21 particles with the Riesz repulsion 1/r² in a periodic 3D cell

21 identical classical particles lie in a periodic cell of volume 21, which is a 1 : 1 : √2 box. They and their images interact by v(r) = 1/r², in a uniform neutralizing background. Enclose e₀, the least value of the energy per particle e.

Bounds, including those on the frustration, are rounded outwards (lower ones down, upper ones up). Gaps come from the printed bounds.

The edges are 2.458, 2.458, 3.476, and the wave exp(2πik·x) with indices (n₁ n₂ n₃) has k² = q/12.083, where q = 2n₁² + 2n₂² + n₃². Take Ewald's split v = s + w with s = ∫ exp(−τr²) dτ over τ > π, and let a hat denote the Fourier transform. Then e = b + ½ Σ s(r) + ½ Σ m ŵ(k). The first sum is over a particle's partners and images, averaged over particles, and the second over k ≠ 0, with m = |Σ exp(2πik·x)|²/441. The constant is b = [−ŝ(0) − w(0)]/2 = −4.71239. Both sums are nonnegative, so e₀ ≥ −4.713.

A Bravais lattice fits if its reciprocal basis has integer indices with determinant ±21. The best found are:
basis | q | first three r (partners) | ½ Σ s | ½ Σ m ŵ | e, at most
(1 1 3) (1 −2 2) (2 −1 −2) | 13, 14, 14 | 1.066 (4), 1.11 (2), 1.159 (2) | 0.0964 | 0.0883 | −4.5276
(2 −1 −1) (1 1 3) (2 2 −1) | 11, 13, 17 | 0.986 (2), 1.053 (2), 1.123 (2) | 0.11462 | 0.10646 | −4.4913
(2 −1 1) (1 −1 −3) (2 2 1) | 11, 13, 17 | 0.958 (2), 1.053 (2), 1.165 (2) | 0.11996 | 0.10802 | −4.4844
(1 0 3) (1 2 −2) (2 −1 −2) | 11, 14, 14 | 0.972 (2), 1.014 (2), 1.11 (2) | 0.1231 | 0.1098 | −4.4794
None of 304 numerical descents beats the first.

Following Delsarte and Yudin, move a function g(x) = Σ g_k cos(2πk·x)/21 from the first sum to the second. Both stay nonnegative if g lies below s summed over images and g_k ≥ −ŵ(k), and the bound rises by [g₀ − g(0)]/2. Linear programs find g, and Taylor bounds on boxes prove the inequality. Gaps are relative to the 0.185 between b and the upper bound. Unused waves have g_k = 0, so their ½ Σ m ŵ is dropped, which is listed for the best trial on the same scale. The relaxed (dual) optimum can give an unused wave an impossible m ≤ −0.002, and the first with k² < 5.5 is named.
q up to | waves | lower bound | gap | dropped | violated | seconds
4 | 20 | −4.697 | 92% | 48% | m(1 1 1) = −0.49 | 0.3
8 | 48 | −4.644 | 63% | 48% | m(0 0 3) = −0.46 | 0.3
14 | 122 | −4.5856 | 31% | 10% | m(2 2 1) = −0.034 | 0.5
29 | 342 | −4.5373 | 5.2% | under 0.1% | m(3 2 2) = −0.051 | 0.8
44 | 632 | −4.5347 | 3.8% | under 0.1% | m(3 3 3) = −0.069 | 2.7
59 | 998 | −4.5345 | 3.7% | under 0.1% | m(3 3 5) = −0.043 | 3.5
So −4.5345 ≤ e₀ ≤ −4.5276.

Some waves of the best certificate, with m averaged over those related by symmetry (uncertified; 0 means zero within the solvers' tolerance):
indices | number | q | k | ŵ | ŵ + g_k | m, relaxed | m, trial
(0 0 1) | 2 | 1 | 0.288 | 5.14 | 5.32 | 0 | 0
(1 0 0) | 4 | 2 | 0.407 | 2.38 | 2.48 | 0 | 0
(1 0 1) | 8 | 3 | 0.498 | 1.33 | 1.38 | 0 | 0
(1 1 2) | 8 | 8 | 0.814 | 0.160 | 0.112 | 0 | 0
(2 0 0) | 4 | 8 | 0.814 | 0.160 | 0.103 | 0 | 0
(0 0 3) | 2 | 9 | 0.863 | 0.111 | 0.0905 | 0 | 0
(2 0 1) | 8 | 9 | 0.863 | 0.111 | 0.0625 | 0 | 0
(2 1 0) | 8 | 10 | 0.910 | 0.0780 | 0.0287 | 0 | 0
(1 0 3) | 8 | 11 | 0.954 | 0.0552 | 0.017 | 0 | 0
(2 1 1) | 16 | 11 | 0.954 | 0.0552 | 0.0073 | 0 | 0
(2 0 2) | 8 | 12 | 0.997 | 0.0394 | 0.0024 | 0 | 0
(1 1 3) | 8 | 13 | 1.037 | 0.0282 | 7.9×10⁻⁵ | 0 | 0.25
(2 1 2) | 16 | 14 | 1.076 | 0.0203 | 0 | 0.38 | 0.25
(0 0 4) | 2 | 16 | 1.151 | 0.0107 | 0 | 0.69 | 0
(2 2 0) | 4 | 16 | 1.151 | 0.0107 | 0 | 0.13 | 0
(2 0 3) | 8 | 17 | 1.186 | 0.00780 | 0 | 0.12 | 0
(2 2 1) | 8 | 17 | 1.186 | 0.00780 | 0 | 0.046 | 0.25
(1 0 4) | 8 | 18 | 1.221 | 0.00571 | 0 | 0.044 | 0
(3 0 0) | 4 | 18 | 1.221 | 0.00571 | 0 | 0.033 | 0
(2 1 3) | 16 | 19 | 1.254 | 0.00419 | 0 | 0.013 | 0
(0 0 7) | 2 | 49 | 2.014 | 6.97×10⁻⁷ | 0.0011 | 0 | 1
Over all waves, and from unrounded values, the trial's ½ Σ (ŵ + g_k) m is 43% of the gap, with 17% from (0 0 7), and its pairs' s − g is the rest.

The infinite fcc crystal has e = −4.53718. This cell provably frustrates it, by between 0.0026 and 0.0096 per particle.